Lower bounds from smaller clusters, for a negative biexciton with hole masses 5 and 1 and electron masses 3, 1 and 1

Five point charges move in continuous three-dimensional space, with H = Σ pᵢ²/2mᵢ + Σᵢ<ⱼ qᵢqⱼ/rᵢⱼ and ħ = 1. Particles 1 to 5 have charges +1, −1, +1, −1, −1 and masses 5, 3, 1, 1, 1. E is the bottom of the spectrum, at zero total momentum, with identical particles symmetric in space. Labels such as 12 name groups of particles. Bound E by splitting H.

Bounds are rounded outwards (lower ones down, upper ones up). Gaps, and percentages of them, come from the printed numbers.

If H is split into pieces, E is at least the sum of their ground energies. An attraction −g/r with kinetic energy νk²/2, where the momentum k is conjugate to the separation, has the ground energy −g²/(2ν). An isolated pair has ν = 1/mᵢ + 1/mⱼ:
attracting pairs | g | ν | energy alone
12 | 1 | 8/15 | −0.9375
14, 15 | 1 | 1.2 | −5/12
23 | 1 | 4/3 | −0.375
34, 35 | 1 | 2 | −0.25

Drop the repulsions (13, 24, 25, 45) and divide each particle's kinetic energy equally among its attractions. Rounded down, the pairs get ν₁₂ = 7/30; ν₁₄ = ν₁₅ = 17/30; ν₂₃ = 0.5; ν₃₄ = ν₃₅ = 5/6, so E ≥ −½[1/(7/30) + 2 × 1/(17/30) + 1/0.5 + 2 × 1/(5/6)] ≥ −6.1076. Better, particle 1 gives all to 12; 2 gives all to 12; 3 gives 0.6 to 23, 0.2 to 34 and 0.2 to 35; 4 gives 0.6 to 14 and 0.4 to 34; 5 gives 0.6 to 15 and 0.4 to 35. Then ν₁₂ = 8/15; ν₁₄ = ν₁₅ = ν₂₃ = ν₃₄ = ν₃₅ = 0.6, and E ≥ −½[1/(8/15) + 5 × 1/0.6] ≥ −5.1042.

At zero total momentum p₁ can be eliminated, and any combination Σcₙpₙ with cⱼ − cᵢ = 1 (and c₁ = 0) is conjugate to the separation of i and j. A semidefinite program picks
k₁₂ = p₂ + 0.49p₃ + 0.3p₄ + 0.3p₅, ν₁₂ = 0.482
k₁₄ = 0.1p₂ + 0.25p₃ + p₄ + 0.13p₅, ν₁₄ = 0.831
k₁₅ = 0.1p₂ + 0.25p₃ + 0.13p₄ + p₅, ν₁₅ = 0.831
k₂₃ = −0.18p₂ + 0.82p₃ + 0.16p₄ + 0.16p₅, ν₂₃ = 0.801
k₃₄ = −0.04p₂ − 0.47p₃ + 0.53p₄ − 0.08p₅, ν₃₄ = 0.992
k₃₅ = −0.04p₂ − 0.47p₃ − 0.08p₄ + 0.53p₅, ν₃₅ = 0.992
To three decimals, Σνk² is 0.528p₂² + 1.196p₃² + 1.194p₄² + 1.194p₅² + 0.394p₂·p₃ + 0.395p₂·p₄ + 0.395p₂·p₅ + 0.402p₃·p₄ + 0.402p₃·p₅ + 0.392p₄·p₅, and twice the kinetic energy is 0.533p₂² + 1.2p₃² + 1.2p₄² + 1.2p₅² + 0.4p₂·p₃ + 0.4p₂·p₄ + 0.4p₂·p₅ + 0.4p₃·p₄ + 0.4p₃·p₅ + 0.4p₄·p₅. Unrounded, the latter minus the former is positive semidefinite. So E ≥ −½[1/0.482 + 2 × 1/0.831 + 1/0.801 + 2 × 1/0.992] ≥ −3.8730.

A triple can also keep part of a repulsion. Each takes a positive part of the kinetic form, which fixes its three ν (rounded here, with their shares of the isolated values; the rest of each is spent in triples that lack that pair). Its energy is at least inf (hφ)/φ for its Hamiltonian h and any φ > 0 (Barta). Here log φ is a polynomial of 255 terms in compactified distances, and Bernstein expansions verify the infimum. With optimized shares:
124 (and likewise 125): potential −0.345/r₁₂ − 0.66/r₁₄ + 0.65/r₂₄, with ν₁₂ = 0.1736 (33%), ν₁₄ = 0.6354 (53%), ν₂₄ = 0.2693 (20%). Its pair 14 alone would have −0.3428, and the triple is above −0.34443.
145: potential −0.16/r₁₄ − 0.16/r₁₅ + 0.3/r₄₅, with ν₁₄ = 0.1709 (14%), ν₁₅ = 0.1709 (14%), ν₄₅ < 0.0001. Its pair 14 alone would have −0.07490, and the triple is above −0.07502.
123: potential −0.31/r₁₂ − 0.5/r₂₃ + 0.52/r₁₃, with ν₁₂ = 0.1782 (33%), ν₂₃ = 0.4637 (35%), ν₁₃ = 0.0701 (5.8%). Its pair 12 alone would have −0.2696, and the triple is above −0.27269.
234 (and likewise 235): potential −0.25/r₂₃ − 0.32/r₃₄ + 0.35/r₂₄, with ν₂₃ = 0.2903 (22%), ν₃₄ = 0.4757 (24%), ν₂₄ = 0.0274 (2.1%). Its pair 34 alone would have −0.1076, and the triple is above −0.10866.
345: potential −0.47/r₃₄ − 0.47/r₃₅ + 0.7/r₄₅, with ν₃₄ = 0.6553 (33%), ν₃₅ = 0.6553 (33%), ν₄₅ < 0.0001. Its pair 34 alone would have −0.1685, and the triple is above −0.16876.
134 (and likewise 135): potential −0.18/r₁₄ − 0.21/r₃₄ + 0.24/r₁₃, with ν₁₄ = 0.2455 (20%), ν₃₄ = 0.3338 (17%), ν₁₃ = 0.0068 (0.57%). Its pair 34 alone would have −0.06606, and the triple is above −0.06691.
So E ≥ −2 × 0.34443 − 0.07502 − 0.27269 − 2 × 0.10866 − 0.16876 − 2 × 0.06691 ≥ −1.5565.

From above, the separately calculated fragments 345 + 12 give E ≤ −1.1995, which 300 correlated Gaussians don't improve. Relative to that energy:
pieces | E ≥ | gap | seconds
pairs, equal shares | −6.1076 | 409% | –
pairs, tuned shares | −5.1042 | 326% | –
pairs, mixed momenta | −3.8730 | 223% | 0.03
triples | −1.5565 | 30% | 100
Thus −1.5565 ≤ E ≤ −1.1995, from the row for triples. Triples close 87% of the gap that pairs leave.

The rest is uncertified. The triples' own trial energies add up to −1.5460, so up to about 2.9% of their gap comes from bounding them, and the rest from the splitting. With the repulsions dropped, the best triples would give about −3.74. The last column is the loss, relative to |E|, of the best splitting without that triple and its copies.
triple | loss without it
124 (×2) | 32%
145 | 2.3%
123 | 14%
234 (×2) | 12%
345 | 8.7%
134 (×2) | 7.6%